Raising a lower bound with many small moment matrices: 6 electrons in 5 orbitals of ethyl formate with its O3–C4 bond stretched to 1.50 Å

Ethyl formate (C₃H₆O₂, SMILES CCOC=O, with its heavy atoms numbered from the left), with its O3–C4 bond stretched from 1.32 to 1.50 Å. Bond lengths in Å: C4–O5 1.20. We keep 6 electrons in 5 atom-centred combinations of RHF/6-31G orbitals, and freeze the other 34. They are 1 = p(C4), 2 = p(O5), 3 = p′(O5), 4 = sp(O3→C4), 5 = sp(C4→O3).

Let a_p and b_p remove an up and a down electron from orbital p, and E_pq = a_p†a_q + b_p†b_q. Then H = Σ h_pq E_pq + ½ Σ (pq|rs) (E_pq E_rs − δ_qr E_ps) is defined by these rounded integrals, with h_pq = h_qp and (pq|rs) = (qp|rs) = (rs|pq). Any others are set to zero. That can drop small repulsion integrals, apart from their mean field, which we add to h. With that and the rounding, this H is only a model of the active space. Energies are in millihartree.
h11 = −2390, h22 = −3004, h33 = −2984, h44 = −2410, h55 = −2581, h12 = −136, h14 = −2, h15 = 1, h23 = 1, h25 = −1, h34 = −5, h35 = −124, h45 = −406
(11|11) = 626, (11|22) = 366, (11|33) = 359, (11|44) = 386, (11|55) = 604, (22|22) = 811, (22|33) = 718, (22|44) = 240, (22|55) = 354, (33|33) = 786, (33|44) = 239, (33|55) = 360, (44|44) = 981, (44|55) = 494, (55|55) = 769
(12|12) = 5, (14|14) = 3, (15|15) = 55, (23|23) = 40, (35|35) = 5, (45|45) = 14
(11|12) = −3, (11|35) = −5, (11|45) = 2, (22|12) = −9, (22|34) = 13, (22|35) = −4, (22|45) = −4, (33|12) = −8, (33|34) = 14, (33|35) = −4, (33|45) = −4, (44|12) = −17, (44|34) = 14, (44|35) = −14, (44|45) = −3, (55|12) = −8, (55|35) = −15, (55|45) = 22
(12|35) = 3, (13|15) = −2, (15|23) = 3, (15|25) = −2, (35|45) = −2

E₀ is the lowest energy of this finite-basis H for 6 electrons with total spin 0. ⟨H⟩ is linear in the moments γ_pq = ⟨E_pq⟩ and Γ(pq|rs) = ⟨E_pq E_rs⟩ − δ_qr γ_ps, the spin-free one- and two-electron reduced density matrices (RDMs). As H is real, we can take the state to be real, with γ_pq = γ_qp and Γ(pq|rs) = Γ(rs|pq) = Γ(qp|sr). Minimizing ⟨H⟩ over all values of the moments that meet a chosen set of necessary conditions is a semidefinite program, and gives a lower bound (the variational 2-RDM method, or bootstrap).

Our operators are the excitations E_pq, the triplet excitations M_pq = √6 b_p†a_q, the singlet pairs S_pq = b_q a_p + b_p a_q, the triplet pairs T_pq = √6 a_q a_p, the hole pairs S† and T†, and c_p = √2 a_p and c†. The square roots only clear fractions. Averaging a state over all directions of its spin leaves γ and Γ unchanged, so we always do so, for trial states too. Then γ and Γ determine the averages of our operators' products. Normal ordering gives
⟨M_pq†M_rs⟩ = 3δ_pr γ_qs − Γ(qp|rs) − 2Γ(qs|rp)
⟨T_pq†T_rs⟩ = Γ(pr|qs) − Γ(ps|qr)
For holes, add 2δ_pq w_rs + 2δ_rs w_pq − δ_ps w_rq − δ_rq w_ps to each Γ(pq|rs), where w = δ − γ.

The N-representability conditions that we impose are:
- Sum rules, two for the number of electrons and one for the total spin: Σ γ_pp = 6, Σ_r Γ(pq|rr) = 5γ_pq and Σ_r Γ(pr|rq) = −γ_pq.
- Box bounds: 0 ≤ γ_pp ≤ 2, 0 ≤ Γ(pp|qq) ≤ 4, and any other γ is within ±1 and Γ within ±2.
- ⟨A†A⟩ ≥ 0 for each single operator A above.
- The square O†O has ⟨O†O⟩ ≥ 0 for every real combination O of the operators in a chosen basis, so that their moment matrix ⟨A†B⟩ is positive semidefinite. It has a block for each type of operator, and the constant 1 counts as type E. Complete blocks give the P (S, T), Q (S†, T†) and G (E, M) conditions.

This H is small enough to diagonalize, so we do that first. To make a trial state, we take the main kets of the exact lowest state, and optimize and round their amplitudes. This trial state, which we don't normalize, gives an upper bound. In its kets, pq creates the singlet pair a_p†b_q† + a_q†b_p†, and pp creates a_p†b_p†.
ψ = 100|12 33 44⟩ + 99|22 33 44⟩ + 92|12 33 45⟩ + 92|22 33 45⟩ + 55|22 33 55⟩ + 51|12 33 55⟩ + 45|22 35 44⟩ + 44|11 33 44⟩ − 41|22 34 55⟩ + 38|11 33 45⟩ + 28|12 35 44⟩ − 24|12 34 55⟩ + 20|11 33 55⟩ + 11|22 44 55⟩ + 8|11 35 44⟩ − 7|11 34 55⟩ + 5|12 44 55⟩ + 4|15 24 33⟩ + 2|15 23 44⟩ − |11 22 44⟩
Its energy is U ≈ −10836.292, and its correlation energy, counted from the determinant of its most occupied natural orbitals, is 58. The orbitals hold 0.70, 1.30, 1.87, 1.29 and 0.84 electrons. By the gap we mean U minus the lower bound, and by a gain or loss a rise or fall of the lower bound. We also solve with complete blocks beforehand, and use that bound and E₀ to judge our progress and decide when to stop.

We start with these operators in the basis:
Complete blocks: E, S, S†, T
The bound is then −10844.30.

Small matrices are cheaper than large ones, so instead of enlarging that basis we now choose small sets of operators of one type, and require each set's own moment matrix to be positive semidefinite. Sets may overlap. A step can start a new set, extend one, or merge two, and its cost is the number of new entries below the diagonal. At each step we look for moves that would rule out the current minimizer, and shortlist them by cheap estimates that use ψ. We try each candidate by solving again, and keep the one that gains most for its cost. Those that we show or work through are picked afterwards: the best of each sort of move, and a random sample of the others. Choices are made before rounding, and ties or very near ties are broken arbitrarily. Gains, losses and computed bounds follow from the rounded gaps, so a very small gain or loss shows as zero. Moments, matrix entries, weights and other diagnostics are each rounded from unrounded values, so they can disagree in the last digits, or show as zero when small. Numbers are computed in floating point unless they are called proved. Proved bounds are rounded outwards, and the windows between them come from the printed numbers, as do percentages. By the minimizer we mean the optimal moments, taken near their analytic centre if they aren't unique.

Steps 1 to 4, showing only what we keep:
step | gap | choice | cost | gain
1 | 8.01 | start {T13†, T23†} | 1 | 0.61
2 | 7.40 | start {T34†, T45†} | 1 | 0.39
3 | 7.01 | add T15† to {T13†, T23†} | 2 | 0.70
4 | 6.31 | add T25† to {T13†, T15†, T23†} | 3 | 0.87

The dual solution is a certificate: it writes ⟨H⟩ as the bound plus nonnegative terms, such as weighted squares. A term's slack is its value in ψ, so the slacks add up to the gap and show where the bound, or ψ, falls short. In a tight certificate, an operator's square can therefore have a large weight only if the operator nearly annihilates ψ. A certificate's split into squares isn't unique, so squares that we quote in different places can come from different splits.

Step 5. The gap is 5.44. We try 18 candidates, and show 5.
Slack in each block or other part of the certificate, leaving out any that rounds to zero: single operators 0.2, E 1.1, S 1.3, S† 2.5, T† 0.3.
The minimizer has Γ(11|22) = 0.606 (0.596 in ψ) and Γ(15|32) = −0.176 (−0.193 in ψ; coefficient 6 in ⟨H⟩, counting every term with this moment). For A = M21, B = M11 and C = M35,
⟨A†A⟩ = 3γ11 − 2Γ(11|22) − Γ(12|21) = 0.297
⟨A†B⟩ = −3Γ(11|12) = −0.735, ⟨B†B⟩ = 3γ11 − 3Γ(11|11) = 1.80
⟨A†C⟩ = −Γ(12|35) − 2Γ(15|32) = −0.055, ⟨B†C⟩ = −Γ(11|35) − 2Γ(13|51) = −0.01, ⟨C†C⟩ = 3γ55 − 2Γ(33|55) − Γ(35|53) = 0.17
So O = A + 0.4B + 0.3C has ⟨O†O⟩ = −0.023, against 0.012 in ψ.
candidate | a violated O | ⟨O†O⟩ | in ψ | cost | gain
add T35† to {T34†, T45†} | T35† + T45† | −0.012 | 0.0021 | 2 | 0.21
start {M11, M21, M35} | M21 + 0.4 M11 + 0.3 M35 | −0.023 | 0.012 | 3 | 0.62
start {M11, M21, M44} | M21 + 0.4 M11 + 0.06 M44 | −0.0091 | 0.0071 | 3 | 0.11
start {M11, M21, M45} | M21 + 0.4 M11 + 0.2 M45 | −0.027 | 0.021 | 3 | 0.37
start {T12†, T34†} | T12† − 0.7 T34† | −0.012 | 0.0011 | 1 | 0.02
We start {M11, M21, M35}.

Step 6. The gap is 4.82. We try 18 candidates, and show 6.
The off-diagonal moments that lower the minimizer's energy most, relative to ψ, are Γ(15|51) = −0.35 (−0.30 in ψ; coefficient 55 in ⟨H⟩), Γ(15|15) = −0.022 (0.000 in ψ; coefficient 55 in ⟨H⟩), γ35 = 0.370 (0.366 in ψ; coefficient −248 in ⟨H⟩) and Γ(23|23) = −0.008 (−0.001 in ψ; coefficient 40 in ⟨H⟩).
The minimizer has γ55 = 0.842 (0.837 in ψ) and Γ(35|53) = −0.639 (−0.645 in ψ; coefficient 5 in ⟨H⟩). For A = T35† and B = T34†,
⟨A†A⟩ = 6 − 3γ33 − 3γ55 + Γ(33|55) − Γ(35|53) = 0
⟨A†B⟩ = −3γ45 + Γ(33|45) − Γ(34|53) = 0.0070, ⟨B†B⟩ = 6 − 3γ33 − 3γ44 + Γ(33|44) − Γ(34|43) = 0.009
So O = A − 0.6B has ⟨O†O⟩ = −0.0052, against 0.00028 in ψ.
candidate | a violated O | ⟨O†O⟩ | in ψ | cost | gain
add M12 to {M11, M21, M35} | M21 + 0.9 M11 − 0.45 M12 + 0.4 M35 | −0.021 | 0.021 | 3 | 0.28
add M44 to {M11, M21, M35} | M21 + 0.7 M35 + 0.4 M11 − 0.14 M44 | −0.0090 | 0.018 | 3 | 0.17
add T35† to {T34†, T45†} | T35† + T45† | −0.013 | 0.0021 | 2 | 0.28
add T24† to {T13†, T15†, T23†, T25†} | T23† + 0.24 T25† − 0.18 T24† + 0.1 T15† | −0.0013 | 0.0017 | 4 | 0.08
start {T34†, T35†} | T35† − 0.6 T34† | −0.0052 | 0.00028 | 1 | 0.09
start {T35†, T45†} | T35† + T45† | −0.013 | 0.0021 | 1 | 0.14
We start {T35†, T45†}.

Step 7. The gap is 4.68. We try 19 candidates, and show 6.
Terms with most slack, taking at most one from each block: the square of S15† + 0.99 S14† − 0.47 S24† + 0.44 S13† + … with weight 23 has 0.9; the square of M21 + 0.41 M11 + 0.33 M35 with weight 44 has 0.6; the square of S15 − 0.53 S14 − 0.31 S25 + 0.22 S24 + … with weight 39 has 0.5.
candidate | a violated O | ⟨O†O⟩ | in ψ | cost | gain
merge {T34†, T45†} and {T35†, T45†} | T35† − 0.7 T34† | −0.011 | 0.0003 | 1 | 0.14
add M12 to {M11, M21, M35} | M21 + 0.9 M11 − 0.44 M12 + 0.4 M35 | −0.020 | 0.021 | 3 | 0.27
start {M25, M31, M51} | M31 + 0.24 M51 + 0.1 M25 | −0.0041 | 0.0093 | 3 | 0.07
start {M31, M51} | M31 + 0.24 M51 | −0.0020 | 0.0015 | 1 | 0.02
start {T12†, T35†} | T12† − T35† | −0.026 | 0.0012 | 1 | 0.03
start {T34†, T35†} | T35† − 0.7 T34† | −0.011 | 0.0003 | 1 | 0.14
We merge {T34†, T45†} and {T35†, T45†}.

Step 8. The gap is 4.54. We try 18 candidates, and show 6.
The minimizer has γ11 = 0.704 (0.699 in ψ). For A = T12† and B = T25†,
⟨A†A⟩ = 6 − 3γ11 − 3γ22 + Γ(11|22) − Γ(12|21) = 0
⟨A†B⟩ = 3γ15 + Γ(12|25) − Γ(15|22) = −0.040, ⟨B†B⟩ = 6 − 3γ22 − 3γ55 + Γ(22|55) − Γ(25|52) = 1.19
So O = A + 0.03B has ⟨O†O⟩ = −0.0013, against 0.0023 in ψ.
candidate | a violated O | ⟨O†O⟩ | in ψ | cost | gain
add M12 to {M11, M21, M35} | M21 + 0.9 M11 − 0.5 M12 + 0.4 M35 | −0.019 | 0.027 | 3 | 0.24
add T14† to {T13†, T15†, T23†, T25†} | T23† + 0.46 T25† − 0.2 T14† | −0.0029 | 0.0035 | 4 | 0.11
add T12† to {T34†, T35†, T45†} | T12† − T45† | −0.013 | 0.0020 | 3 | 0.05
start {M21, M45, M55} | M45 + 0.6 M55 + 0.3 M21 | −0.020 | 0.039 | 3 | 0.13
start {T12†, T25†} | T12† + 0.03 T25† | −0.0013 | 0.0023 | 1 | 0.01
start {T12†, T35†} | T12† − 0.9 T35† | −0.0042 | 0.0012 | 1 | 0.00
We add M12 to {M11, M21, M35}.

Step 9. The gap is 4.30. We try 18 candidates, and show 5.
candidate | a violated O | ⟨O†O⟩ | in ψ | cost | gain
add M22 to {M11, M12, M21, M35} | M21 − 0.4 M22 + 0.3 M35 | −0.0039 | 0.012 | 4 | 0.24
add M44 to {M11, M12, M21, M35} | M21 + 0.6 M35 + 0.4 M11 − 0.1 M44 | −0.0020 | 0.016 | 4 | 0.05
add T14† to {T13†, T15†, T23†, T25†} | T23† + 0.5 T25† − 0.23 T14† | −0.0048 | 0.0056 | 4 | 0.14
start {T12†, T24†} | T12† − 0.04 T24† | −0.0011 | 0.0024 | 1 | 0.02
start {T12†, T45†} | T12† − T45† | −0.014 | 0.0020 | 1 | 0.03
We add M22 to {M11, M12, M21, M35}.

Step 10. The gap is 4.06. We try 19 candidates, and show 8.
Slack by part: single operators 0.21, E 1.04, M 0.47, S 0.70, S† 1.39, T† 0.25.
The minimizer has γ11 = 0.703 (0.699 in ψ) and γ23 = 0.010 (0.000 in ψ; coefficient 2 in ⟨H⟩). For A = T12† and B = T13†,
⟨A†A⟩ = 6 − 3γ11 − 3γ22 + Γ(11|22) − Γ(12|21) = 0
⟨A†B⟩ = −3γ23 + Γ(11|23) − Γ(12|31) = −0.023, ⟨B†B⟩ = 6 − 3γ11 − 3γ33 + Γ(11|33) − Γ(13|31) = 0.29
So O = A + 0.1B has ⟨O†O⟩ = −0.0017, against 0.0040 in ψ.
candidate | a violated O | ⟨O†O⟩ | in ψ | cost | gain
add M55 to {M11, M12, M21, M22, M35} | M21 + 0.8 M35 + 0.4 M11 + 0.2 M55 | −0.0032 | 0.010 | 5 | 0.04
add T12† to {T13†, T15†, T23†, T25†} | T12† + 0.05 T25† | −0.0025 | 0.0042 | 4 | 0.02
add T14† to {T13†, T15†, T23†, T25†} | T23† + 0.5 T25† − 0.23 T14† | −0.0053 | 0.0056 | 4 | 0.12
add T24† to {T13†, T15†, T23†, T25†} | T23† + 0.24 T25† − 0.2 T24† + 0.1 T15† | −0.0023 | 0.0020 | 4 | 0.13
start {T12†, T13†} | T12† + 0.1 T13† | −0.0017 | 0.0040 | 1 | 0.02
start {T12†, T13†, T45†} | T12† − 0.9 T45† + 0.1 T13† | −0.017 | 0.0048 | 3 | 0.06
start {T12†, T25†} | T12† + 0.05 T25† | −0.0025 | 0.0042 | 1 | 0.02
start {T12†, T45†} | T12† − T45† | −0.016 | 0.0020 | 1 | 0.04
We start {T12†, T45†}.

Step 11. The gap is 4.02. We try 21 candidates, and show 8.
The minimizer has Γ(12|45) = 0.837 (0.808 in ψ; coefficient 0 in ⟨H⟩) and Γ(13|51) = −0.101 (−0.109 in ψ; coefficient −4 in ⟨H⟩). For A = M31, B = M51 and C = M42,
⟨A†A⟩ = 3γ11 − 2Γ(11|33) − Γ(13|31) = 0.0776
⟨A†B⟩ = −2Γ(11|35) − Γ(13|51) = −0.327, ⟨B†B⟩ = 3γ11 − 2Γ(11|55) − Γ(15|51) = 1.349
⟨A†C⟩ = −2Γ(12|43) − Γ(13|42) = 0.291, ⟨B†C⟩ = −2Γ(12|45) − Γ(15|42) = −1.318, ⟨C†C⟩ = 3γ22 − 2Γ(22|44) − Γ(24|42) = 1.46
So O = A + 0.4B + 0.15C has ⟨O†O⟩ = −0.0062, against 0.0023 in ψ.
candidate | a violated O | ⟨O†O⟩ | in ψ | cost | gain
merge {T34†, T35†, T45†} and {T12†, T45†} | T12† − 0.9 T35† | −0.0087 | 0.0012 | 2 | 0.01
add M55 to {M11, M12, M21, M22, M35} | M21 + 0.8 M35 + 0.4 M11 + 0.2 M55 | −0.0052 | 0.010 | 5 | 0.07
add T14† to {T13†, T15†, T23†, T25†} | T23† + 0.5 T25† − 0.24 T14† | −0.0062 | 0.0059 | 4 | 0.17
start {M31, M42, M51} | M31 + 0.4 M51 + 0.15 M42 | −0.0062 | 0.0023 | 3 | 0.07
start {T12†, T15†} | T12† − 0.03 T15† | −0.0015 | 0.0032 | 1 | 0.02
start {T12†, T25†} | T12† + 0.04 T25† | −0.0022 | 0.0031 | 1 | 0.02
start {T12†, T35†} | T12† − 0.9 T35† | −0.0087 | 0.0012 | 1 | 0.01
start {T14†, T23†, T25†} | T23† + 0.5 T25† − 0.24 T14† | −0.0062 | 0.0059 | 3 | 0.08
We add T14† to {T13†, T15†, T23†, T25†}.

Step 12. The gap is 3.85. We try 22 candidates, and show 5.
The minimizer has Γ(34|44) = −0.194 (−0.189 in ψ; coefficient 28 in ⟨H⟩) and Γ(44|55) = 0.752 (0.745 in ψ). For A = M44, B = M54 and C = M34,
⟨A†A⟩ = 3γ44 − 3Γ(44|44) = 1.6657
⟨A†B⟩ = −3Γ(44|45) = −1.8154, ⟨B†B⟩ = 3γ44 − 2Γ(44|55) − Γ(45|54) = 1.979
⟨A†C⟩ = −3Γ(34|44) = 0.5810, ⟨B†C⟩ = −Γ(34|45) − 2Γ(35|44) = −0.618, ⟨C†C⟩ = 3γ44 − 2Γ(33|44) − Γ(34|43) = 0.218
So O = A + 0.76B − 0.5C has ⟨O†O⟩ = −0.0075, against 0.0037 in ψ.
candidate | a violated O | ⟨O†O⟩ | in ψ | cost | gain
merge {T34†, T35†, T45†} and {T12†, T45†} | T12† − 0.8 T35† | −0.0045 | 0.0011 | 2 | 0.00
add M45 to {M11, M12, M21, M22, M35} | M21 − 0.7 M22 − 0.25 M12 + 0.2 M45 | −0.014 | 0.018 | 5 | 0.09
add M55 to {M11, M12, M21, M22, M35} | M21 + 0.8 M35 + 0.4 M11 + 0.2 M55 | −0.0046 | 0.010 | 5 | 0.06
add T14† to {T12†, T45†} | T12† + 0.03 T14† | −0.0014 | 0.0024 | 2 | 0.02
start {M34, M44, M54} | M44 + 0.76 M54 − 0.5 M34 | −0.0075 | 0.0037 | 3 | 0.18
We start {M34, M44, M54}.

Step 13. The gap is 3.67. We try 22 candidates, and show 6.
The minimizer has Γ(11|33) = 1.349 (1.343 in ψ) and Γ(13|51) = −0.096 (−0.109 in ψ; coefficient −4 in ⟨H⟩). For A = M31 and B = M51,
⟨A†A⟩ = 3γ11 − 2Γ(11|33) − Γ(13|31) = 0.0808
⟨A†B⟩ = −2Γ(11|35) − Γ(13|51) = −0.3326, ⟨B†B⟩ = 3γ11 − 2Γ(11|55) − Γ(15|51) = 1.350
So O = A + 0.25B has ⟨O†O⟩ = −0.0011, against 0.0015 in ψ.
candidate | a violated O | ⟨O†O⟩ | in ψ | cost | gain
merge {M11, M12, M21, M22, M35} and {M34, M44, M54} | M21 − 0.9 M44 − 0.9 M54 − 0.4 M22 + 0.2 M34 | −0.059 | 0.040 | 15 | 1.03
add M44 to {M11, M12, M21, M22, M35} | M21 − 0.52 M22 + 0.5 M35 − 0.1 M12 − 0.09 M44 | −0.0022 | 0.0082 | 5 | 0.04
add M55 to {M11, M12, M21, M22, M35} | M21 + 0.7 M35 − 0.4 M22 + 0.16 M55 | −0.0069 | 0.0095 | 5 | 0.10
add M21 to {M34, M44, M54} | M44 + 0.9 M54 − 0.3 M21 | −0.016 | 0.023 | 3 | 0.48
start {M21, M45, M55} | M45 + 0.6 M55 + 0.3 M21 | −0.014 | 0.039 | 3 | 0.06
start {M31, M51} | M31 + 0.25 M51 | −0.0011 | 0.0015 | 1 | 0.00
We add M21 to {M34, M44, M54}.

Step 14. The gap is 3.19. We try 18 candidates, and show 8.
Terms with most slack: the square of E15 + 0.79 E51 + 0.78 E41 − 0.69 E42 + … with weight 19 has 0.6; the square of M21 − 0.48 M22 + 0.33 M35 − 0.16 M12 + … with weight 40 has 0.5.
Off the diagonal, the energy is lowered most by Γ(15|51) = −0.34 (−0.30 in ψ; coefficient 55 in ⟨H⟩), Γ(15|15) = −0.021 (0.000 in ψ; coefficient 55 in ⟨H⟩), γ35 = 0.370 (0.366 in ψ; coefficient −248 in ⟨H⟩) and Γ(23|23) = −0.007 (−0.001 in ψ; coefficient 40 in ⟨H⟩).
The minimizer has γ11 = 0.703 (0.699 in ψ). For A = T12† and B = T25†,
⟨A†A⟩ = 6 − 3γ11 − 3γ22 + Γ(11|22) − Γ(12|21) = 0
⟨A†B⟩ = 3γ15 + Γ(12|25) − Γ(15|22) = −0.043, ⟨B†B⟩ = 6 − 3γ22 − 3γ55 + Γ(22|55) − Γ(25|52) = 1.21
So O = A + 0.04B has ⟨O†O⟩ = −0.0015, against 0.0031 in ψ.
candidate | a violated O | ⟨O†O⟩ | in ψ | cost | gain
merge {M11, M12, M21, M22, M35} and {M21, M34, M44, M54} | M21 + 0.8 M35 − 0.5 M34 − 0.4 M22 − 0.01 M44 − 0.01 M54 | −0.025 | 0.014 | 12 | 0.55
merge {T34†, T35†, T45†} and {T12†, T45†} | T12† − 0.9 T35† | −0.021 | 0.0012 | 2 | 0.08
add M34 to {M11, M12, M21, M22, M35} | M21 + 0.8 M35 − 0.5 M34 − 0.4 M22 | −0.026 | 0.014 | 5 | 0.33
add M45 to {M11, M12, M21, M22, M35} | M21 + 0.7 M35 − 0.4 M22 − 0.2 M45 | −0.0057 | 0.019 | 5 | 0.10
add M12 to {M21, M34, M44, M54} | M44 + 0.9 M54 + 0.24 M21 + 0.14 M12 | −0.0025 | 0.0059 | 4 | 0.05
start {T12†, T24†} | T12† − 0.04 T24† | −0.0014 | 0.0024 | 1 | 0.01
start {T12†, T25†} | T12† + 0.04 T25† | −0.0015 | 0.0031 | 1 | 0.01
start {T12†, T35†} | T12† − 0.9 T35† | −0.021 | 0.0012 | 1 | 0.07
We start {T12†, T35†}.

Step 15. The gap is 3.12. We try 23 candidates, and show 6.
The minimizer has γ11 = 0.703 (0.699 in ψ). For A = T12† and B = T25†,
⟨A†A⟩ = 6 − 3γ11 − 3γ22 + Γ(11|22) − Γ(12|21) = 0.0000
⟨A†B⟩ = 3γ15 + Γ(12|25) − Γ(15|22) = −0.036, ⟨B†B⟩ = 6 − 3γ22 − 3γ55 + Γ(22|55) − Γ(25|52) = 1.21
So O = A + 0.03B has ⟨O†O⟩ = −0.0011, against 0.0023 in ψ.
candidate | a violated O | ⟨O†O⟩ | in ψ | cost | gain
merge {M11, M12, M21, M22, M35} and {M21, M34, M44, M54} | M21 + 0.8 M35 − 0.5 M34 − 0.4 M22 − 0.1 M44 − 0.1 M54 | −0.025 | 0.016 | 12 | 0.54
add M34 to {M11, M12, M21, M22, M35} | M21 + 0.8 M35 − 0.5 M34 − 0.4 M22 | −0.025 | 0.014 | 5 | 0.31
add M44 to {M11, M12, M21, M22, M35} | M21 + 0.7 M35 − 0.4 M22 − 0.15 M44 | −0.012 | 0.017 | 5 | 0.21
add M11 to {M21, M34, M44, M54} | M44 + 0.8 M54 − 0.3 M34 + 0.26 M21 + 0.15 M11 | −0.0026 | 0.0032 | 4 | 0.04
add T24† to {T12†, T45†} | T12† − 0.03 T24† | −0.00091 | 0.0018 | 2 | 0.01
start {T12†, T25†} | T12† + 0.03 T25† | −0.0011 | 0.0023 | 1 | 0.01
We add M34 to {M11, M12, M21, M22, M35}.

Step 16. The gap is 2.809. We try 18 candidates, and show 7.
The minimizer has γ11 = 0.703 (0.699 in ψ). For A = T12† and B = T13†,
⟨A†A⟩ = 6 − 3γ11 − 3γ22 + Γ(11|22) − Γ(12|21) = 0.0000
⟨A†B⟩ = −3γ23 + Γ(11|23) − Γ(12|31) = −0.0218, ⟨B†B⟩ = 6 − 3γ11 − 3γ33 + Γ(11|33) − Γ(13|31) = 0.29
So O = A + 0.1B has ⟨O†O⟩ = −0.0015, against 0.0040 in ψ.
candidate | a violated O | ⟨O†O⟩ | in ψ | cost | gain
merge {M21, M34, M44, M54} and {M11, M12, M21, M22, M34, M35} | M44 + 0.9 M54 + 0.5 M22 + 0.35 M12 + 0.2 M11 − 0.1 M35 | −0.011 | 0.015 | 8 | 0.228
merge {T34†, T35†, T45†} and {T12†, T45†} | T12† + 0.7 T34† | −0.0086 | 0.0011 | 2 | 0.048
add T12† to {T34†, T35†, T45†} | T12† + 0.7 T34† | −0.0086 | 0.0011 | 3 | 0.048
add T24† to {T13†, T14†, T15†, T23†, T25†} | T13† + 0.23 T24† + 0.22 T15† − 0.2 T25† + 0.16 T14† | −0.0021 | 0.0012 | 5 | 0.122
start {T12†, T13†} | T12† + 0.1 T13† | −0.0015 | 0.0040 | 1 | 0.010
start {T12†, T15†, T34†} | T12† + 0.6 T34† − 0.03 T15† | −0.0093 | 0.0032 | 3 | 0.054
start {T12†, T34†} | T12† + 0.7 T34† | −0.0086 | 0.0011 | 1 | 0.039
We start {T12†, T34†}.

Steps 17 to 21, showing only what we keep:
step | gap | choice | cost | gain
17 | 2.770 | merge {M21, M34, M44, M54} and {M11, M12, M21, M22, M34, M35} | 8 | 0.250
18 | 2.520 | start {T12†, T25†} | 1 | 0.017
19 | 2.503 | merge {T12†, T45†} and {T12†, T35†} | 1 | 0.018
20 | 2.485 | add M33 to {M11, M12, M21, M22, M34, M35, M44, M54} | 8 | 0.068
21 | 2.417 | add M45 to {M11, M12, M21, M22, M33, M34, M35, M44, M54} | 9 | 0.202

We stop here, because the gap meets our target of 2.399. We did try 18 more candidates, which would have gained up to 0.073, but we leave them out. We end with 6 sets and 63 entries, for which the bound is −10838.507 and the gap is 2.215:
set | loss if removed
M11, M12, M21, M22, M33, M34, M35, M44, M45, M54 | 2.75
T34†, T35†, T45† | 0.136
T13†, T14†, T15†, T23†, T25† | 2.92
T12†, T34† | 0.086
T12†, T25† | 0.020
T12†, T35†, T45† | 0.215
Merging all the sets of each type would take 81 entries and leave a gap of 2.207.

Completing every block, which gives all of P, Q and G, would leave a gap of 1.893. Adding the T1 and T2 conditions as well, ⟨O†O + OO†⟩ ≥ 0 for every cubic O, would leave 0.348.

The sum-of-squares certificate for the conditions that we chose, rounded to rational numbers and verified in exact arithmetic, proves E₀ ≥ −10838.508. These are some of its main squares:
weight | operator | slack
297 | S44† + 0.32 S45† − 0.16 S55† − 0.13 S34† + … | 0.06
211 | E55 + 0.81 E11 + 0.61 E44 − 2.21 + … | 0.34
155 | M44 + 0.7 M54 + 0.3 M11 + 0.29 M22 + … | 0.29
110 | T13† − 0.38 T25† + 0.16 T15† + 0.1 T14† | 0.07
37 | S45 − 0.63 S44 − 0.54 S55 − 0.29 S34 + … | 0.10
18 | S45† + 0.97 S55† + 0.21 S11† + 0.19 S12† + … | 0.08
The operator S44† + 0.8 S45† puts an electron into the bonding combination of sp(O3→C4) and sp(C4→O3), φ4 + 0.8φ5 (where φ_p is orbital p), which already holds 1.98 electrons. So its square averages to only 0.051 in ψ, against 0.33 for S44† alone.
The operator M44 + 0.8 M54 puts an electron into the bonding combination of sp(O3→C4) and sp(C4→O3), φ4 + 0.8φ5, which already holds 1.98 electrons. So its square averages to only 0.025 in ψ, against 1.6 for M44 alone.
The operator T15† + 1.3 T14† puts an electron into the bonding combination of sp(C4→O3) and sp(O3→C4), φ5 + 1.3φ4, which already holds 1.98 electrons. So its square averages to only 0.10 in ψ, against 2.2 for T15† alone.

With the trial state, we have proved −10838.508 ≤ E₀ ≤ −10836.292, a window of 2.216, or 3.8% of ψ's correlation energy. Our earlier diagonalization gave E₀ ≈ −10836.627, so the lower bound is off by 1.881 and the upper by 0.335.